Bound states of a waveguide link with two leads

· · A · · · ·
· · B C · · ·
· D E F G · ↑
· · H I J K L
· M N · O · ↓
P Q · · · · ·
· R · · · · ·

The lettered columns are 2, 2, 1, 1, 3, 1 and 3 wide, and the rows, from the top, 2, 3, 2, 2, 3, 2 and 3 high. Each arrow continues its row or column to infinity. With hard walls, bound the eigenvalues λₙ of −∇² below the continuum.

Bounds are rounded outwards (lower ones down, upper ones up). Gaps and binding energies come from the printed numbers.

The leads are 3 wide, so the continuum's edge is π²/9 = 1.096623. Hersch's method gives each shared border its own number p, and adds p∫ψ² over that border to the energy on one side and −p∫ψ² on the other, which changes nothing in total. Each piece then separates into intervals with these Robin coefficients at their ends (∞ at walls), and λ₁ is at least the lowest piece's level. The table gives each interval's two coefficients and its ground state, with rounded constants and coordinates measured within the piece, and adds up the exact levels, each rounded down.

piece | x ends: ground state | y ends: ground state | level ≥
A | (∞, ∞): sin(πx) | (−3.03, ∞): sinh(3.03(2−y)) | 9.869 − 9.181 = 0.688
B | (∞, −0.19): sin(1.44x) | (−1.17, 3.03): sinh(1.17(3−y) + 0.41) | 2.072 − 1.367 = 0.705
C | (0.19, ∞): sin(1.68(1−x)) | (−1.46, ∞): sinh(1.46(3−y)) | 2.833 − 2.131 = 0.702
D | (∞, −1.34): sinh(1.33x) | (∞, ∞): sin(πy/2) | −1.761 + 2.467 = 0.706
E | (1.34, −0.5): sin(0.364x + 0.27) | (0.41, 1.17): sin(0.750(2−y) + 0.57) | 0.132 + 0.562 = 0.694
F | (0.5, −0.06): cos(0.597x − 0.70) | (−0.03, 1.46): sin(0.572(2−y) + 0.37) | 0.356 + 0.327 = 0.683
G | (0.06, ∞): sin(0.559(3−x)) | (−0.22, ∞): sin(0.613(2−y)) | 0.312 + 0.375 = 0.687
H | (∞, −0.74): sin(0.861x) | (1.62, −0.41): sinh(0.181y + 0.11) | 0.740 − 0.033 = 0.707
I | (0.74, −0.4): sin(0.199x + 0.26) | (∞, 0.03): sin(0.804y) | 0.039 + 0.646 = 0.685
J | (0.4, 1.19): sin(0.576(3−x) + 0.45) | (0.67, 0.22): cos(0.598y − 0.84) | 0.331 + 0.357 = 0.688
K | (−1.19, 0.15): cosh(1.33(1−x) + 0.11) | (∞, ∞): sin(πy/2) | −1.771 + 2.467 = 0.696
L | (−0.15, ∞): sin(0.405(3−x)) | (0.64, 0.64): cos(0.724y − 0.72) | 0.164 + 0.524 = 0.688
M | (∞, −0.47): sin(0.211x) | (0.88, ∞): sin(0.801(3−y)) | 0.044 + 0.641 = 0.685
N | (0.47, ∞): sin(1.82(1−x)) | (∞, −1.62): sinh(1.62y) | 3.323 − 2.624 = 0.699
O | (∞, ∞): sin(πx/3) | (∞, −0.67): sinh(0.642y) | 1.096 − 0.413 = 0.683
P | (∞, −1.34): sinh(1.33x) | (∞, ∞): sin(πy/2) | −1.761 + 2.467 = 0.706
Q | (1.34, ∞): sin(1.20(2−x)) | (1.33, −0.88): sinh(0.869y + 0.78) | 1.451 − 0.755 = 0.696
R | (∞, ∞): sin(πx/2) | (∞, −1.33): sinh(1.33y) | 2.467 − 1.767 = 0.700

The leads at L, with p = −0.64, have π²/9 − 0.64² ≥ 0.687. So λ₁ ≥ 0.683.

Cutting off a lead 1.5 widths down with a Robin wall of coefficient κ leaves a tail that costs at least its threshold minus κ². So λₙ is at least the smaller of that and the cut region's n-th level, which finite elements bound by Lehmann–Goerisch. The same functions, with tails that decay at the rate κ, give upper bounds. Binding is the edge minus the upper bound.

n | κ | lower | upper | binding/edge | gap/binding
1 | 0.5737 | 0.767353 | 0.767370 | 30.0% | 0.0052%
2 | 0.231 | 1.04320 | 1.04323 | 4.87% | 0.056%

Neumann cuts at the arrows' tails leave level 3 at or above 1.393, so exactly two levels lie below the edge. The maps give the trial probabilities in percent (uncertified), with the sign of ψ, or ± where both signs matter.

n = 1, with under 1% in the leads:
 ·  · <1  ·  ·  ·  ·
 ·  · <1 <1  ·  ·  ·
 · <1  3 10 23  ·  ·
 ·  ·  2  9 45  1 <1
 · <1 <1  ·  7  ·  ·
<1 <1  ·  ·  ·  ·  ·
 · <1  ·  ·  ·  ·  ·

n = 2, with 62% in the leads:
  ·   ·  <1   ·   ·   ·   ·
  ·   ·  <1  <1   ·   ·   ·
  ·  <1  <1  <1  <1   ·   ·
  ·   ·  <1  <1  <1  +2 +36
  ·  <1  <1   ·  <1   ·   ·
 <1  <1   ·   ·   ·   ·   ·
  ·  <1   ·   ·   ·   ·   ·